Error bounds on the dipole moment μ_z of nitric oxide

Nitric oxide, NO, has a bond of 1.14 Å, with z pointing from N to O. Ĥ is the Coulomb Hamiltonian of 11 electrons (4 more are frozen) in 8 orbitals: 3σ² 4σ² 1π⁴ 5σ² 2π¹ of Hartree–Fock (ROHF) in cc-pVTZ, and the 2 virtual combinations closest to the STO-3G space. Its rounded integrals define a finite-basis problem, not the continuum one. Energies are in mEh, with totals counted from E(ROHF) = −129.291 Eh. The spin-averaged Fock levels are 3σ −1604 (61% on O), 4σ −923 (62% on O), 1π −698/−655, 5σ −680 (68% on N), 2π −115/177 and 6σ 867 (55% on N). Percentages are uncertified weights of orbitals on atoms and, below, of vectors in excitations i → a of the ROHF determinant (only the largest are listed).

ψ is the lowest of 252 ²B₁ states (in C₂v), and A is the dipole moment μ_z, Σqz over all charges q, about the centre of nuclear charge (in D). Operators are projected on these states. Atomic orbitals are the valence STO-3G functions, projected on the active orbitals and Löwdin-orthogonalized. Enclose ⟨A⟩ in ψ from the means E, a and standard deviations σ, Δ of Ĥ, A in trial states φ: configuration interaction truncated by excitation rank. A sharp floor under the second level may be used. Bounds are rounded outwards. Widths are taken from the printed bounds; other table entries, intermediate steps and diagnostics use unrounded values.

As an exception, ratios quoted in the text come from the printed numbers. Bounds on sin θ are rounded up, and the worst-case cos θ down.

The one-electron matrix of A has the rounded eigenvalues −4.23, −2.54, −2.46, −1.31, 1.66, 2.82, 3.04, 4.88, and the frozen electrons add 0.73. Filling the unrounded ones from either end with 6 up spins and 5 down spins gives A₋ = −14.3 ≤ A ≤ A₊ = 20.5. Shell by shell, ROHF gives 0.729 (frozen electrons) − 2×0.554 (3σ) − 2×0.843 (4σ) − 4×0.887 (1π) + 2×1.881 (5σ) + 1.590 (2π) ≈ −0.26. The determinant's Δ² = 2×2.49² (1π → 2π) + 2×2.05² (5σ → 6σ) + 2.45² (1π → 2π) + 2×0.703² (3σ → 6σ) + 2×0.460² (4σ → 6σ) ≈ 5.31², and its σ² = 479² is 26% 1π² → 2π², 24% 1π 5σ → 2π 6σ and 20% 3σ 1π → 2π 6σ. The second ²B₁ level (95% 1π → 2π), rounded down, is β = 209. A verified Cholesky factorization of Ĥ − β plus a rank-one term proves that only ψ lies below it (this step needs the whole matrix, and is not timed below).

Write ψ = φ cos θ + χ sin θ, with χ ⊥ φ. Any admixture of levels above β adds to the spread of φ's energy, so (Temple, Eckart) tan θ ≤ σ/(β − E), which for CISD is 146.7/(209 + 102.9): at worst, sin θ = 0.426 and cos θ = 0.9047. If B ⪰ 0 has mean b in φ, Cauchy–Schwarz gives ⟨B⟩ ≥ ⟨ψ|B|φ⟩²/b ≥ (b cos θ − Δ sin θ)²/b for a positive bracket (Weinhold). Here a = 0.20 and Δ = 4.289. For B = A + 14.3 the bracket is 14.50×0.9047 − 4.289×0.426 = 11.29, so ⟨A⟩ ≥ −14.3 + 11.29²/14.50 ≈ −6. For B = 20.5 − A the bracket is 20.30×0.9047 − 4.289×0.426 = 16.54, so ⟨A⟩ ≤ 20.5 − 16.54²/20.30 ≈ 7.1.

The same steps for each trial state, with the milliseconds taken to find it, give:
φ | dimension | ms | E | σ | a | Δ | sin θ ≤ | lower | upper
ROHF | 1 | <0.1 | 0.0 | 479 | −0.26 | 5.31 | 0.917 | A₋ | 20.0
CIS | 10 | 0.4 | −1.5 | 477 | −0.26 | 5.31 | 0.915 | A₋ | 20.0
CISD | 57 | 0.3 | −102.9 | 147 | 0.20 | 4.29 | 0.426 | −5.5 | 7.1
CISDT | 152 | 1 | −105.6 | 111 | 0.05 | 4.20 | 0.332 | −4.1 | 4.9
CISDTQ | 234 | 2 | −108.9 | 27.1 | 0.11 | 4.13 | 0.0849 | −0.7 | 1.0

Every interval contains the ROHF value, −0.26, so the direction of the correlation shift is not decided. The sign of ⟨A⟩ is left open. The width at CISDTQ is 4.6 times 0.368, the distance from ROHF's −0.260 to the uncertified true 0.108.

Diagonalization (uncertified) gives E₀ = −109.10 and ⟨A⟩ = 0.108, and locates the slack. For some of the trial states, the table compares the bound on sin θ that an exact E₀ would allow with the true value, and then shows what the error χ is made of and how much it changes ⟨A⟩:
φ | E − E₀ | Eckart's √((E − E₀)/(β − E₀)) | true sin θ | χ | unsigned cosine of χ and (A − a)φ | linear term, sin 2θ ⟨χ, Aφ⟩ | ⟨A⟩ − a
CISD | 6.2 | 0.14 | 0.049 | 43% triples | 0.25 | −0.10 | −0.093
CISDT | 3.5 | 0.11 | 0.034 | 86% quadruples | 0.19 | 0.054 | 0.056
CISDTQ | 0.17 | 0.024 | 0.0066 | 95% 5-fold excitations | 0.097 | −0.0054 | −0.0051

At CISDT, the bound on sin θ is 9.8 times the truth: it allows for an error only 318 above E₀, while the root-mean-square excitation is 3260. For CISDT, (A − a)φ is 88% singles and χ mainly quadruples, and taking the two as parallel overstates the linear term 5.3-fold.

With CISDTQ's sin θ ≤ 0.0849, other observables are bounded too:
observable | range | ROHF | a | Δ | lower | upper
spatial extent, Σr² over the 11 active electrons, about the centre of nuclear charge (in a₀²) | [27.4, 42] | 35.76 | 35.76 | 1.58 | 35.43 | 36.08
spin population of N, n↑ − n↓ on that atom for the largest S_z | [−2, 3] | 0.72 | 0.71 | 0.781 | 0.55 | 0.86

Varying N–O, with new orbitals, CISDTQ gives:
N–O | β − E | σ | sin θ ≤ | range | a | Δ | lower | upper
1.00 Å | 440 | 15.4 | 0.0351 | [−12.7, 19] | 0.50 | 3.85 | 0.21 | 0.80
1.14 Å | 318 | 27.1 | 0.0849 | [−14.3, 20.5] | 0.1 | 4.13 | −0.7 | 1.0
1.30 Å | 220 | 42.8 | 0.191 | [−15.9, 22.4] | −0.3 | 4.42 | −2.5 | 2.2
1.50 Å | 141 | 55.3 | 0.365 | [−17.9, 25.1] | −0.7 | 4.70 | −6.0 | 5.9
1.80 Å | 83 | 23.6 | 0.275 | [−20.9, 29.5] | −0.6 | 4.65 | −4.6 | 4.1